Quantum Max Cut on a polyhedron of 10 triangles and 5 quadrilaterals, with weights

On 12 qubits, hᵢⱼ = (1 − SWAPᵢⱼ)/2 projects on a singlet. Bound the top eigenvalue λ of Σ w hᵢⱼ over the 25 edges:
w = 3 on 1–2, 2–4, 2–8, 2–9, 3–4, 4–9, 4–10, 5–10, 7–8, 8–9, 8–11, 9–10, 9–11, 10–11, 11–12
w = 1 on 1–6, 1–8, 2–3, 3–6, 4–5, 5–6, 6–7, 6–12, 7–11, 10–12

Bounds are rounded outwards (lower ones down, upper ones up). Percentages come from the printed bounds, and the share of λ that the matching achieves is rounded down.

Any state's score bounds λ from below. A maximum cut, {1,3,8,9,10,12} | {2,4,5,6,7,11}, misses 1–8, 2–4, 4–5, 5–6, 6–7, 7–11, 8–9, 9–10, 10–12, and scores 40/2 as a product state. Singlets on the matching 1–6, 2–9, 3–4, 5–10, 7–8, 11–12 leave 1/4 on the other edges, and score 16 + 39/4 = 25.75.

From above, a star of d edges has Σh ≤ (d+1)/2, so the positive parts of 2⟨h⟩ − 1 form a fractional matching. Its dual, yᵢ + yⱼ ≥ w with y = 3 on {2,4,8,10,11} and 1 on {6} (0 elsewhere), gives λ ≤ (55 + 16)/2 = 35.5.

Squares of Hermitian operators are nonnegative, and expand by h² = h and {hᵢⱼ, hᵢₖ} = (hᵢⱼ + hᵢₖ − hⱼₖ)/2. Images are under the 5 symmetries generated by (1 3 5 12 7)(2 4 10 11 8).
  (9 − 6h₁,₂ − h₂,₄ − 4(h₂,₈ + h₂,₉))² = 81 − 45h₁,₂ − 10h₂,₄ − 34(h₂,₈ + h₂,₉) − 3h₁,₄ − 12(h₁,₈ + h₁,₉) − 2(h₄,₈ + h₄,₉) − 8h₈,₉, weight 12, 5 images
  (3 − (h₁,₆ + h₃,₆ + h₅,₆ + h₆,₇ + h₆,₁₂))² = 9 − 3(h₁,₆ + h₃,₆ + h₅,₆ + h₆,₇ + h₆,₁₂) − 0.5(h₁,₃ + h₁,₅ + h₁,₇ + h₁,₁₂ + h₃,₅ + h₃,₇ + h₃,₁₂ + h₅,₇ + h₅,₁₂ + h₇,₁₂), weight 66
  (3 − (h₂,₉ + h₄,₉ + h₈,₉ + h₉,₁₀ + h₉,₁₁))² = 9 − 3(h₂,₉ + h₄,₉ + h₈,₉ + h₉,₁₀ + h₉,₁₁) − 0.5(h₂,₄ + h₂,₈ + h₂,₁₀ + h₂,₁₁ + h₄,₈ + h₄,₁₀ + h₄,₁₁ + h₈,₁₀ + h₈,₁₁ + h₁₀,₁₁), weight 22
  (3 − 2(h₁,₂ + h₁,₈ + h₂,₈))² = 9 − 6(h₁,₂ + h₁,₈ + h₂,₈), weight 9, 5 images
The weighted sum is ≥ 0, with constant 5×12×81 + 66×9 + 22×9 + 5×9×9 = 6057. Dropping non-edges, each coefficient of −h should reach 198w:
  1–2, 3–4, 5–10, 7–8, 11–12: 12×45 + 9×6 = 594
  1–6, 3–6, 5–6, 6–7, 6–12: 66×3 = 198
  1–8, 2–3, 4–5, 7–11, 10–12: 12×12 + 9×6 = 198
  2–4, 2–8, 4–10, 8–11, 10–11: 12×10 + 12×34 + 22×0.5 + 9×6 = 593, short by 1 each
  2–9, 4–9, 8–9, 9–10, 9–11: 12×34 + 12×8 + 12×2 + 22×3 = 594
Since h ≤ 1, λ ≤ (6057 + 5)/198 < 30.6162.

Diagonalization certifies 28.3981 ≤ λ ≤ 28.3982. Measured from the lower end, the stars are 25% off and these squares 7.8%. At level k of a hierarchy, a semidefinite program finds the best sum of squares of degree-k polynomials in Paulis or swaps:
  Pauli level 1 (14 moments): λ ≤ 36.8440, 30% off
  swap level 1 (311 moments, 0.2 s): λ ≤ 28.8507, 1.6% off
  Pauli level 2 (311 moments, 0.7 s): λ ≤ 28.5616, 0.58% off

Uncertified ⟨h⟩ at swap level 1 (in brackets, the top eigenstate), for one edge of each symmetry class: 0.83 (0.89) on 1–2, 0.52 (0.47) on 1–6, 0.24 (0.24) on 1–8, 0.36 (0.29) on 2–4, 0.47 (0.47) on 2–9.

Total spin 6 scores 0. For each lower total spin S, the top eigenvalue, and its bound from swap level 1 with ⟨hS²⟩ = S(S+1)⟨h⟩ imposed:
  S = 5, irrep [11,1], dimension 12 − 1 = 11: x/2 ≈ 9.555, where x³ − 32x² + 284x − 720 = 0; bound 9.675
  S = 4, irrep [10,2], dimension 66 − 12 = 54: 16.909; bound 17.401
  S = 3, irrep [9,3], dimension 220 − 66 = 154: 21.980; bound 22.972
  S = 2, irrep [8,4], dimension 495 − 220 = 275: 24.965; bound 26.389
  S = 1, irrep [7,5], dimension 792 − 495 = 297: 27.247; bound 28.413
  S = 0, irrep [6,6], dimension 924 − 792 = 132: 28.398; bound 28.703
Only S = 0 and 1 have bounds reaching λ.

By the printed squares alone, the matching achieves 25.75/30.6162 ≥ 84.1% of λ.